A moment bootstrap for the extended Hubbard model on the triangular lattice at n = 6/5

Spin-½ electrons move on an infinite two-dimensional lattice. The bond vectors, in the lattice basis, are (1,0), (0,1), (1,1). Each site has six bonds.

  H = Σ_bonds [−t T_ij + V n_i n_j] + Σ_sites U d_i,

with T_ij = Σ_σ (c†_iσ c_jσ + h.c.), n_i = n_i↑ + n_i↓ and d_i = n_i↑ n_i↓. Here t = 1, V = 3 and U = 6. There are n = 6/5 electrons per site, and e is the ground-state energy per site. Which families of operators raise the lower bound on e most?

Bounds on e are rounded outwards (lower ones down, upper ones up). Gaps and percentages come from the rounded bounds.

For any operators O_a, the matrix ⟨O_a† O_b⟩ is positive semidefinite. The expectation values (moments) of a ground state averaged over the symmetries of H obey this. So the least energy of all symmetric moments that do, and that have the given density, is a lower bound, which a sum of squares certifies. Sites are named by position, so 10 is the site at (1,0). The equation of motion
  [c↑(11), H] = −[c↑(00) + c↑(01) + c↑(10) + c↑(12) + c↑(21) + c↑(22)] + 6 n↓(11) c↑(11) + 3 [n(00) + n(01) + n(10) + n(12) + n(21) + n(22)] c↑(11)
suggests which O to try.

Positive density matrices on single bonds, kept throughout, give e ≥ 6.7750. At that optimum the amplitudes g = ⟨c†_i↑ c_j↑⟩ around a site have Σg² = 6 × 0.3683² ≈ 0.814, above Pauli's limit ⟨n↑⟩(1 − ⟨n↑⟩) = 0.600 × 0.400 ≈ 0.240. Operators are taken from windows: those of radius 0 to 2, counted in bonds, around the sites 00 01 hold 2, 10 and 24 sites. Taking as O every c_i and c†_i in the largest window gives 8.3981. That optimum has Σg² = 6 × 0.152² ≈ 0.139. The site is empty, spin up, spin down or doubly occupied with probabilities 0.298, 0.102, 0.102 and 0.498, for which Cauchy–Schwarz allows 0.102(√0.298 + √0.498)² ≈ 0.160. Adding b_iσ = (2n_i,−σ − 1)c_iσ gives 8.7808. With windows of radius 0, 1 and 2 this bound is 6.7750, 8.6765 and 8.7808.

Upper bounds come from trial states. Uncorrelated sites, filled at random so as to minimize just the on-site terms, have energy 14.16. A Hartree–Fock state in a tripled cell (local spins up to 0.10, a net spin of 0.07 per site, densities that differ by up to 1.64 on equivalent sites) gives e ≤ 12.1615. Separate strips holding 5/6 of the bonds, in matrix-product states of bond dimension 50, give e ≤ 12.6756. A gap is the distance from a lower bound to 12.1615, relative to the energy 14.16 − 12.1615 = 1.9985 gained over the uncorrelated sites.

Each round now tries every remaining family and keeps the best. One-site operators fill the window of radius 2, and the others that of radius 1, which has 19 bonds. Here a pair i, j is a bond; a triple i, j, k is any three connected sites; l is two bonds from i; ñ_i = n_i − 1; S is the spin. Adjoints and all spin components are included. The 4-site ρ is the density matrix of the sites 00 01 10 11. A ground state also has ⟨[H, O]⟩ = 0, which is tried for number-conserving O of low degree whose equation needs no new moments. Trials above a size limit were skipped. Each entry is the rise of the rounded lower bound, in percent of the distance 3.3807 from 8.7808 to the upper bound, and 0 stands for anything under 0.05.
family | new moments at first | round 1 | round 2 | round 3 | round 4 | round 5 | round 6
{n_i, n_i², S_i, c†_i c_j} | 139 | 78.1 | 3.3 | 1.5 | 0.4 | kept | kept
{c_i c_i, c_i c_j} | 55 | 15.1 | 0 | 0 | 0 | 0 | 0
ñ_i c_j | 105 | 81.2 | kept | kept | kept | kept | kept
S_i c_j | 142 | 1.8 | 3.0 | 0.8 | not tried | not tried | not tried
c†_i c_j c_j | 106 | 1.7 | 1.0 | 0.4 | not tried | not tried | not tried
S_i S_j | 40 | 0 | 0 | 0 | 0 | not tried | not tried
ñ_i ñ_j | 17 | 0 | 0 | 0 | 0 | 0.1 | 0.2
S_i b_j | 142 | 2.3 | 0 | 0.2 | not tried | not tried | not tried
ñ_i b_j | 105 | 66.2 | 1.1 | 1.2 | not tried | not tried | not tried
ñ_i ñ_j c_k | 1018 | 37.0 | 3.4 | 3.5 | kept | kept | kept
S_i c_l | 210 | 0 | 0.3 | 0.1 | not tried | not tried | not tried
4-site ρ | 261 | 80.9 | 5.1 | kept | kept | kept | kept
⟨[H, O]⟩ = 0 | 0 | no equations | no equations | no equations | no equations | 0.5 | kept
Once {n_i, n_i², S_i, c†_i c_j} is in, the gain from ⟨[H, O]⟩ = 0 grows from 0% to 0.5%. Most of what 4-site ρ offered in round 1 is also supplied by ñ_i c_j. Most of what {n_i, n_i², S_i, c†_i c_j} offered in round 1 is also supplied by ñ_i c_j.

In the ladder each row adds to those above it. The last columns are some uncertified means at one optimum. Sums and limits use their unrounded values.
added | moments | largest matrix | seconds for this solve alone | lower bound | gap | d_i | T_ij | n_i n_j | S_i·S_j | Σg² | its Cauchy–Schwarz limit
bonds only | 10 | 4 | <0.1 | 6.7750 | 270% | 0.417 | 1.473 | 0.966 | −0.124 | 0.814 | 0.226
c_i | 20 | 24 | <0.1 | 8.3981 | 188% | 0.498 | 0.610 | 0.805 | −0.003 | 0.139 | 0.160
b_i | 40 | 48 | <0.1 | 8.7808 | 169% | 0.486 | 0.530 | 0.828 | −0.021 | 0.105 | 0.173
ñ_i c_j | 145 | 86 | 0.2 | 11.5251 | 32% | 0.517 | 0.404 | 1.071 | −0.027 | 0.061 | 0.136
4-site ρ | 391 | 86 | 0.9 | 11.6978 | 23% | 0.464 | 0.466 | 1.145 | −0.032 | 0.081 | 0.194
ñ_i ñ_j c_k | 1418 | 206 | 11 | 11.8176 | 17% | 0.449 | 0.456 | 1.166 | −0.028 | 0.078 | 0.207
{n_i, n_i², S_i, c†_i c_j} | 1527 | 206 | 13 | 11.8317 | 17% | 0.459 | 0.440 | 1.155 | −0.027 | 0.073 | 0.199
⟨[H, O]⟩ = 0 | 1527 | 206 | 17 | 11.8498 | 16% | 0.470 | 0.421 | 1.144 | −0.026 | 0.066 | 0.189
ñ_i ñ_j | 1554 | 206 | 17 | 11.8564 | 15% | 0.473 | 0.418 | 1.141 | −0.027 | 0.065 | 0.186
A spin with six neighbours has Σ_j S_i·S_j ≥ −2. In the row 'bonds only', a site holds a spin with probability 0.366, which allows −0.732, yet the sum is −0.746. The later rows respect this to 0.01.

From the bound 11.8564 after round 6, leaving out ñ_i c_j costs 0.1425; c_i costs 0.1337; ñ_i ñ_j c_k costs 0.0751; 4-site ρ costs 0.0663; b_i costs 0.0513; {n_i, n_i², S_i, c†_i c_j} costs 0.0388; ⟨[H, O]⟩ = 0 costs 0.0201; ñ_i ñ_j costs 0.0066.

The gap 0.3051 of the best bound splits among the terms of H by the difference of their uncertified means:
term | coefficient per site | mean in the bound | in the best trial state | part of the gap
d_i | 6 | 0.47289 | 0.50260 | 0.1783
T_ij | −3 | 0.41750 | 0.32275 | 0.2843
n_i n_j | 9 | 1.14129 | 1.12379 | −0.1575

Result: 11.8564 ≤ e ≤ 12.1615, a gap of 15%.